Weighted clusters for the spin-1/2 Heisenberg model in a field on a bond-depleted square lattice, J = (1, 1, 1, 0.5), h = 0.8

Spins 1/2 sit on an infinite square lattice with 3/10 of its bonds removed. Its 2D cell has five sites (A, B1, B2, C1, C2), and B1(1,0) is B1 shifted by (1,0) cells. Each cell's seven bonds form four symmetry classes:
class 1, J₁ = 1: B1–C2, B2–C1 (making dimers)
class 2, J₂ = 1: A–B1(1,0), A–B2(−1,0) (making three-site paths)
class 3, J₃ = 1: C1–C2(−1,1) (making dimers)
class 4, J₄ = 0.5: A–B1, A–B2 (making three-site paths)
H = Σ J Sᵢ·Sⱼ − h Σ Sᶻᵢ counts each bond once, with h = 0.8 and ħ = 1. Bound the ground-state energy per site, e.

Bounds are rounded outwards (lower ones down, upper ones up), and the levels in the term-by-term sum down. Unless stated otherwise, gaps and percentages come from the printed numbers.

Let c₁, c₂, c₃, c₄ be the means of ⟨S·S⟩ over each class and m(A), m(B), m(C) those of ⟨Sᶻ⟩ over each letter's sites. Then e = 0.4 c₁ + 0.4 c₂ + 0.2 c₃ + 0.2 c₄ − 0.16 m(A) − 0.32 m(B) − 0.32 m(C). Let each bond take the field (4/15)|J| from an A site, 0.32 |J| from a B site and 0.4 |J| from a C site. One bond splits by its total Sᶻ, with levels −0.25 ± √0.2516, −0.11, 0.61 in class 1; −0.25 ± √(0.5² + (2/75)²), −13/300, 163/300 in class 2; −0.75, 0.25, −0.15, 0.65 in class 3; −0.125 ± √(0.25² + (1/75)²), −13/600, 163/600 in class 4. Term by term, e ≥ −(2/5) × 0.7516 − (2/5) × 0.7508 − (1/5) × 0.75 − (2/5) × 0.3754 > −0.9012.

Any state bounds e from above. These repeat a unit along the given cell vectors, perhaps with commuting or disjoint gates on top, so that interval arithmetic can evaluate them on the infinite lattice.
optimized unit | repeated by | e ≤
ten unentangled spins | (1,0) (1,−2) | −0.3690
ten spins with 14 commuting gates exp(−iθSᶻSᶻ), one a bond, in local axes | (1,0) (1,−2) | −0.4780
two 10-site clusters | (2,0) (1,−2) | −0.4818
two 10-site clusters joined by one 4-site and two 3-site gates | (2,0) (1,−2) | −0.4948

For Anderson's cluster bound, spread one cell's total couplings, 2 for c₁, 2 for c₂, 1 for c₃, 1 for c₄, −0.8 for m(A), −1.6 for m(B) and −1.6 for m(C), over the matching terms in a cluster, to make an operator W. Averaged over its symmetry copies, ⟨W⟩ = 5e in the ground state, so e ≥ λ/5 for its lowest eigenvalue λ. The weights can be tuned, and other terms added with weights that cancel over equivalent places, since neither changes that average. These are five of 38 clusters tried with tuned weights, each the best trade-off of bound and simplicity in its size range, except IV, picked as a weaker contrast:
I, B1 with its three neighbours and three further sites: B1, A(−1,0), A, C2, B2(−1,0), B2(−2,0), C1(1,−1)
II, a class-1 bond with its three neighbours and four further sites: B1, C2, A, A(−1,0), C1(1,−1), B2(−1,0), B1(−1,0), B2(−2,0), B2(1,−1)
III, a class-1 bond with its three neighbours and seven further sites: B1, C2, A, A(−1,0), C1(1,−1), B2(−1,0), B1(1,0), B1(−1,0), B2, B2(−2,0), B2(1,−1), C1(−1,0)
IV, a decagon with two of its eight neighbours: A, B1, C2, C1(1,−1), B2(1,−1), A(2,−1), B2(2,−1), C1(2,−1), C2(1,0), B1(1,0), A(1,0), A(1,−1)
V, a class-1 bond with its three neighbours and eight further sites: B1, C2, A, A(−1,0), C1(1,−1), B2(−1,0), B1(1,0), B1(−1,0), B2, B2(−2,0), B2(1,−1), A(1,0), C1(−1,0)

The table has certified lower bounds on e, with the number of free weights in brackets. The gap is from a row's best bound to the best trial state's energy, relative to that energy's magnitude, 0.4948.
cluster | sites | bonds by class | equal weights | tuned weights | added pair terms | added three-site terms | gap | seconds
I | 7 | 1+3+1+2 | −0.6289 | −0.5462 (7) | −0.5438 (13) | −0.5428 (22) | 9.7% | 0.5
II | 9 | 2+3+1+3 | −0.5948 | −0.5321 (11) | −0.5271 (27) | −0.5260 (61) | 6.3% | 2
III | 12 | 3+4+1+4 | −0.5832 | −0.5267 (17) | −0.5203 (69) | not run | 5.2% | 9
IV | 12 | 4+2+2+4 | −0.6391 | −0.5539 (5) | −0.5451 (17) | −0.5431 (57) | 9.8% | 6
V | 13 | 3+5+1+5 | −0.5878 | −0.5265 (20) | −0.5202 (82) | not run | 5.1% | 37
On V, tuned weights close 66% of the gap from −0.5878 and added pair terms 6.8%. The 9 sites of II beat the 12 of IV by 0.0171.

Number the sites of II from 1 to 9. Each row's terms share its weight evenly.
for | terms | equal weight | mean in a ground state of that W | tuned weight
c₁ | 1–2 | 1 | −0.610 | 1.63
c₁ | 5–9 | 1 | −0.671 | 0.37
c₂ | 1–4 | 2/3 | −0.224 | 1.4
c₂ | 3–6 | 2/3 | −0.706 | 0.05
c₂ | 4–8 | 2/3 | −0.627 | 0.55
c₃ | 2–5 | 1 | −0.217 | 1
c₄ | 1–3 | 1/3 | −0.138 | 0.42
c₄ | 4–6 | 1/3 | −0.143 | 0.29
c₄ | 4–7 | 1/3 | −0.175 | 0.29
m(A) | 3 | −0.4 | 0.087 | −0.1
m(A) | 4 | −0.4 | 0.021 | −0.7
m(B) | 1 | −0.32 | −0.114 | −1.23
m(B) | 6 | −0.32 | −0.085 | −0.06
m(B) | 7 | −0.32 | 0.433 | −0.05
m(B) | 8 | −0.32 | 0.017 | −0.13
m(B) | 9 | −0.32 | −0.103 | −0.13
m(C) | 2 | −0.8 | 0.135 | −1.06
m(C) | 5 | −0.8 | 0.107 | −0.54
Equal weights let c₂ be −0.706 on 3–6 but −0.224 on the equivalent 1–4. Tuning gives these two terms the weights 0.050 and 1.4, and both means become −0.395 in a mixture of the tuned W's lowest states. For total Sᶻ = −1/2, 1/2, 3/2, 5/2, 7/2, W's lowest levels are −2.6286, −2.6598, −2.6608, −2.5728, −2.1029, and no other sector goes below the least of them. With these rounded weights, interval Cholesky factorization proves W ≥ −2.6609, so e ≥ −0.5322. The table's −0.5321 comes from a separate certificate, with the weights tuned to seven decimals.

That optimum still tells apart operators that the lattice makes equivalent. Added terms equalize the sets (a), (b) and (c) in turn, each the best of up to four tried, using three of the 16 further free weights.
set | added terms | mean just before its turn | weight
(a) | SˣSˣ + SʸSʸ on 1–6 | 0.146 | −0.123
(a) | SˣSˣ + SʸSʸ on 7–8 | 0.246 | 0.123
(b) | SˣSˣ + SʸSʸ on 1–7 | 0.122 | −0.225
(b) | SˣSˣ + SʸSʸ on 6–8 | 0.228 | 0.225
(c) | Sᶻ₁Sᶻ₇ | 0.042 | −0.098
(c) | Sᶻ₆Sᶻ₈ | 0.098 | 0.098
The 18 earlier weights are now 1.618, 0.382, 1.392, 0.043, 0.565, 1, 0.41, 0.318, 0.272, −0.088, −0.712, −1.289, −0.044, −0.016, −0.128, −0.123, −1.066, −0.534. With this rounding, W ≥ −2.6401, so e ≥ −0.5281, a gain of 0.0041. With unrounded weights, the three steps bring 44%, 39% and 17% of the gain. The table's −0.5271 comes from a separate certificate, with all 27 free weights tuned to seven decimals.

The best lower bound is the table's entry for V with added pair terms, whose certificate isn't printed. So −0.5202 ≤ e ≤ −0.4948, which is 0.1258 to 0.1512 below the unentangled state's −0.3690. Diagonalizing 15 sites with periods (3,0) (1,−1) gives an uncertified −0.4918, which the upper bound rules out for the infinite lattice.
uncertified mean | optimum of cluster V | best trial state | difference × coefficient in e
c₁ | −0.3980 | −0.3683 | 0.0119
c₂ | −0.3935 | −0.3802 | 0.0053
c₃ | −0.4303 | −0.4300 | 0.0001
c₄ | −0.2075 | −0.1443 | 0.0126
m(A) | 0.0539 | 0.0576 | −0.0006
m(B) | 0.1169 | 0.1262 | −0.0030
m(C) | 0.0936 | 0.0967 | −0.0010
The last column adds up to 0.0253, which differs from cluster V's gap of 0.0254 owing to rounding.

Retuning cluster III, without added terms, at other values of h gives these bounds, beside some of its uncertified means:
h | e ≥ | m(A) | m(B) | m(C)
0.2 | −0.4950 | 0.02 | 0.01 | 0.02
0.4 | −0.5006 | 0.04 | 0.03 | 0.04
0.6 | −0.5110 | 0.06 | 0.07 | 0.07
1 | −0.5481 | 0.07 | 0.15 | 0.12
1.2 | −0.5755 | 0.10 | 0.17 | 0.16
1.6 | −0.6494 | 0.16 | 0.23 | 0.26
Used as a trial state at another h, the original ground state has energy e + (−0.2 m(A) − 0.4 m(B) − 0.4 m(C))(h − 0.8), which can't be below that row's bound. Since e ≤ −0.4948, h = 1.6 gives 0.2 m(A) + 0.4 m(B) + 0.4 m(C) ≤ (−0.6494 + 0.4948)/(−0.8) ≤ 0.194 and h = 0.2 gives 0.2 m(A) + 0.4 m(B) + 0.4 m(C) ≥ (−0.4950 + 0.4948)/0.6 ≥ −0.001.